The mixture A₅B₄C₄ in a one-dimensional trap, with contact forces

Five bosons A of mass 6, four bosons B of mass 1 and four bosons C of mass 2 move in ℝ, each with p²/2m + ½mx² (ħ = ω = 1). A pair at distance r has V = −0.25δ(r) for AA, V = 0.25δ(r) for AB, V = −0.75δ(r) for AC, V = −0.25δ(r) for BB, V = −0.75δ(r) for BC and V = 0.25δ(r) for CC. E is the ground-state energy.

Bounds, including those on the pairs' levels, are rounded outwards (lower ones down, upper ones up). The gap and percentages come from the printed numbers.

The total mass is 30 + 4 + 8 = 42. Post's identity makes H − 1/2 a sum of pair terms ½wp² + ½kr² + V, with k = mm′/42 and w = (m + m′)²/(42mm′). For gδ(r) the lowest level is η√(wk), where 2Γ(¾ − η/2)/Γ(¼ − η/2) = −γ and γ = g/(w³k)^¼.
pair | number | k | w | √(wk) | γ | η | level ≥
AA | 10 | 6/7 | 2/21 | 0.2857 | −1.51554 | −1.0576 | −0.3022
AB | 20 | 1/7 | 7/36 | 0.1667 | 1.3887 | 0.9823 | 0.1637
AC | 20 | 2/7 | 8/63 | 0.19048 | −4.822433 | −11.61721 | −2.2129
BB | 6 | 1/42 | 2/21 | 0.04762 | −3.7123 | −6.8726 | −0.3273
BC | 16 | 1/21 | 3/28 | 0.071429 | −8.573214 | −36.74660 | −2.6248
CC | 6 | 2/21 | 2/21 | 0.09524 | 2.625 | 1.1558 | 0.1100
So E ≥ 0.5 − 10 × 0.3022 + 20 × 0.1637 − 20 × 2.2129 − 6 × 0.3273 − 16 × 2.6248 + 6 × 0.1100 = −86.8066.

The internal kinetic energy of A₅, B₄ and C₄ can be reshared, since any normalized mix of pᵢ − P/N, pⱼ − P′/N′ and two species' relative momentum is conjugate to r, with P and P′ their total momenta. A share s from N bosons of total mass M gives like pairs w = 4s/M, and n unlike pairs √w = Σ√(s(N − 1)²/Mn) + √((M + M′)²/42MM′n). A gives 0.397 (was 5/7) to AA, 0.002 (was 2/21) to AB and 0.601 (was 4/21) to AC; B gives 0.015 (was 5/7) to AB, 0.127 (was 2/21) to BB and 0.858 (was 4/21) to BC; C gives 0.83 (was 5/7) to AC, 0.167 (was 2/21) to BC and 0.003 (was 4/21) to CC (0.23 s to optimize).
pair | w, rounded down | √(wk) | γ | η | level ≥
AA | 0.397 × 2/15 ≥ 0.052933 | 0.21301 | −2.354409 | −2.72860 | −0.5813
AB | [√(0.002 × 2/75) + √(0.015 × 9/80) + √(289/25200)]² ≥ 0.024171 | 0.05876 | 6.634 | 1.3417 | 0.0788
AC | [√(0.601 × 2/75) + √(0.83 × 9/160) + √(361/50400)]² ≥ 0.18258 | 0.2284 | −3.67272 | −6.7261 | −1.5363
BB | 0.127 × 1 ≥ 0.12700 | 0.05499 | −2.99157 | −4.4474 | −0.2446
BC | [√(0.858 × 9/64) + √(0.167 × 9/128) + √(3/448)]² ≥ 0.28895 | 0.1173 | −4.07379 | −8.2829 | −0.9716
CC | 0.003 × 1/2 ≥ 0.0015000 | 0.011952 | 59.04 | 1.48101 | 0.0177
Now E ≥ 0.5 − 10 × 0.5813 + 20 × 0.0788 − 20 × 1.5363 − 6 × 0.2446 − 16 × 0.9716 + 6 × 0.0177 = −51.3700.

From above take exp(−½Σar²), with a = 6.2 for AA, 0.29 for AB, 4 for AC, 0.17 for BB, 0.42 for BC and 0.17 for CC. A pair has ⟨r²⟩ = (1/2)R and ⟨δ⟩ = 1/√(πR), where R is its resistance in a network of conductances a. Modes within A have stiffness 5 × 6.2 + 4 × 0.29 + 4 × 4 = 48.16, within B have stiffness 5 × 0.29 + 4 × 0.17 + 4 × 0.42 = 3.81 and within C have stiffness 5 × 4 + 4 × 0.42 + 4 × 0.17 = 22.36. Energies are rounded up.
pair | R | (1/4)a(1/m + 1/m′) | (1/4)kR | ⟨V⟩ | all such pairs
AA | 2/48.16 ≈ 0.04153 | 0.5167 | 0.0089 | −0.6921 | −1.6650
AB | (4/5)/48.16 + (3/4)/3.81 + 1/11.999262 ≈ 0.2968001 | 0.0846 | 0.0107 | 0.2590 | 7.0860
AC | (4/5)/48.16 + (3/4)/22.36 + 1/83.113 ≈ 0.062185 | 0.6667 | 0.0045 | −1.6968 | −20.5120
BB | 2/3.81 ≈ 0.5249 | 0.0850 | 0.0032 | −0.1946 | −0.6384
BC | (3/4)/3.81 + (3/4)/22.36 + 1/12.13 ≈ 0.3128 | 0.1575 | 0.0038 | −0.7565 | −9.5232
CC | 2/22.36 ≈ 0.08945 | 0.0425 | 0.0022 | 0.4717 | 3.0984
With the centre of mass, E ≤ −21.6542.

So −51.3700 ≤ E ≤ −21.6542. The gap 29.7158 is 48% of the trial state's Σ|⟨V⟩| = 62.1, and resharing closed 54% of Post's. Gaussians of the unrounded widths overshoot the reshared levels by totals of 2.1676 for AA, 4.2252 for AB, 11.5603 for AC, 0.6821 for BB, 7.1969 for BC and 2.7623 for CC, leaving 1.1214 for the trial state's extra kinetic energy and rounding. Attraction wins, as E is below the free 6.5. Without the trap this state has internal energy −22.640 or less, so some of the atoms bind by themselves.

Changing only AB gives:
V for AB | A's share to AB | Post | reshared | upper
−0.25δ(r) | 0.05 | −92.951 | −63.308 | −35.964
0.125δ(r) | 0.001 | −87.407 | −51.514 | −24.518
0.5δ(r) | 0.003 | −86.181 | −51.277 | −17.432